The first light-hole miniband of a GaAs/AlGaAs superlattice with ten layers in 33.7 nm

At zero in-plane momentum, a light hole's envelope u(z) has H = −(d/dz) p (d/dz) + V, with p = (38.1/m) meV nm² for a relative mass m. These model layers repeat without end:

layer | material | d (nm) | V (meV) | m
1 | Al0.3Ga0.7As | 1.2 | 150 | 0.12
2 | GaAs | 5 | 0 | 0.09
3 | Al0.2Ga0.8As | 1.5 | 100 | 0.11
4 | GaAs | 5 | 0 | 0.09
5 | Al0.3Ga0.7As | 2 | 150 | 0.12
6 | GaAs | 4 | 0 | 0.09
7 | Al0.4Ga0.6As | 1.5 | 200 | 0.13
8 | Al0.1Ga0.9As | 4 | 50 | 0.1
9 | Al0.2Ga0.8As | 3.5 | 100 | 0.11
10 | GaAs | 6 | 0 | 0.09

Enclose miniband 1 for all Bloch vectors, in meV.

All bounds are rounded outwards (lower ones down, upper ones up). Widths, gaps and percentages come from the printed bounds.

A free (Neumann) cut lets u jump, so it can only lower the levels. A hard (Dirichlet) one forces u = 0, and can only raise them. Neither leaves any dependence on the Bloch vector. Cutting all ten interfaces leaves boxes with levels V + p(jπ/d)², from j = 0 if free and j = 1 if hard. Here p ≈ 317.5, 423.3, 346.4, 423.3, 317.5, 423.3, 293.1, 381.0, 346.4, 423.3 and pπ²/d² ≈ 2176, 167.1, 1519, 167.1, 783.4, 261.1, 1286, 235.0, 279.1, 116.1. Rounded outwards, the free levels start 0, 0 and the hard ones 117, 168.

Cutting through the middles of layers 1, 3, 5, 7 and 9 leaves five wells.

between layers | lowest free levels ≥ | lowest hard levels ≤
1 and 3 | 22.66, 150.90 | 95.54
3 and 5 | 26.82 | 85.22
5 and 7 | 43.51 | 113.12
7 and 9 | 76.85 | 137.35
9 and 1 | 24.33 | 59.02, 237.38

Sorted, these put miniband 1 in [22.66, 59.02] and miniband 2 above 24.33, which doesn't separate them.

Each level is certified by a count. A layer's solution with end values u and w gives ⟨H − E⟩ = a(u² + w²) − 2buw, where q = √(|E − V|/p), a = pq cot qd and b = pq/sin qd (hyperbolic if E < V). Adding these forms gives an exact Schur complement, a cyclic matrix in which neighbouring interfaces couple by −b (the last by +b if u is antiperiodic). So the levels below E number Σ ⌊qd/π⌋, over layers with E > V, plus that matrix's negative pivots (Wittrick–Williams).

By Floquet theory the bottom of miniband 1 is the first periodic level. At E = 26.68, with p and q unrounded in the later columns:

layer | E − V | q | qd | a | b
1 | −123.32 | 0.6232 | 0.748 | 312.1648 | 241.4390
2 | 26.68 | 0.2510 | 1.255 | 34.6970 | 111.7963
3 | −73.32 | 0.4601 | 0.690 | 266.4554 | 213.5489
4 | 26.68 | 0.2510 | 1.255 | 34.6970 | 111.7963
5 | −123.32 | 0.6232 | 1.246 | 233.5388 | 124.0414
6 | 26.68 | 0.2510 | 1.004 | 67.6131 | 125.9606
7 | −173.32 | 0.7690 | 1.154 | 275.2172 | 157.9506
8 | −23.32 | 0.2474 | 0.990 | 124.4858 | 81.3129
9 | −73.32 | 0.4601 | 1.610 | 172.6147 | 66.3360
10 | 26.68 | 0.2510 | 1.506 | 6.8671 | 106.4974

From the interface before layer 1, the diagonal is 319.0319, 346.8618, 301.1524, 301.1524, 268.2358, 301.1519, 342.8303, 399.7030, 297.1005, 179.4818 and the corner entry −106.4974. These rounded entries have pivots 319, 164, 225, 98.5, 141, 192, 260, 304, 275, 0.048, of the same signs as the exact ones, so the count is 0 + 0 = 0 and the bottom is above 26.68.

The top of miniband 1 is the first antiperiodic level. At E = 26.8:

layer | E − V | q | qd | a | b
1 | −123.2 | 0.6229 | 0.748 | 312.120 | 241.460
2 | 26.8 | 0.2516 | 1.258 | 34.443 | 111.945
3 | −73.2 | 0.4597 | 0.690 | 266.399 | 213.576
4 | 26.8 | 0.2516 | 1.258 | 34.443 | 111.945
5 | −123.2 | 0.6229 | 1.246 | 233.472 | 124.070
6 | 26.8 | 0.2516 | 1.006 | 67.428 | 126.063
7 | −173.2 | 0.7687 | 1.153 | 275.166 | 157.973
8 | −23.2 | 0.2468 | 0.987 | 124.344 | 81.377
9 | −73.2 | 0.4597 | 1.609 | 172.510 | 66.376
10 | 26.8 | 0.2516 | 1.510 | 6.521 | 106.714

From the interface before layer 1, the diagonal is 318.641, 346.563, 300.842, 300.842, 267.915, 300.900, 342.594, 399.510, 296.854, 179.031 and the corner entry 106.714. These rounded entries have pivots 319, 164, 224, 97.4, 139, 190, 259, 303, 275, −0.29, of the same signs as the exact ones, so the count is 0 + 1 = 1 and the top is below 26.8.

Bisecting on the same count gives the levels for each choice of cut:

cut at | bottom ≥ | top ≤ | excess over the last row's width | time
every interface | 0 | 117 | 1.0×10⁵% | –
every barrier | 22.66 | 59.02 | 3.2×10⁴% | 0.3 s
middle of layer 1 only | 26.09 | 35.65 | 8286% | 0.2 s on average
middle of layer 2 only | 26.6 | 37.8 | 9725% | –
middle of layer 3 only | 24.87 | 32.93 | 6970% | –
middle of layer 4 only | 23.60 | 30.07 | 5575% | –
middle of layer 5 only | 25.55 | 27.82 | 1891% | –
middle of layer 6 only | 26.380 | 27.033 | 473% | –
middle of layer 7 only | 26.621 | 26.822 | 76% | –
middle of layer 8 only | 26.634 | 26.835 | 76% | –
middle of layer 9 only | 25.26 | 27.86 | 2181% | –
middle of layer 10 only | 24.32 | 31.59 | 6277% | –
no cut | 26.681 | 26.795 | – | 0.2 s

The free cut in layer 3 loses about 1.8 at the bottom. Adding γu² just after it and subtracting γu² just before it changes nothing in the uncut crystal, but makes the bound 25.907 at γ = −14, 26.662 at γ = −28 and 20.896 at γ = −55 meV nm. These γ are chosen from the uncut crystal's edge state, as about half, once and twice its p(du/dz)/u ≈ −27.5 there.

With no cut, the bottom is also at most 26.682 and the top at least 26.794, so the width lies in [0.112, 0.114]. Miniband 2 starts in [39.736, 39.737], so the gap above lies in [12.941, 12.943].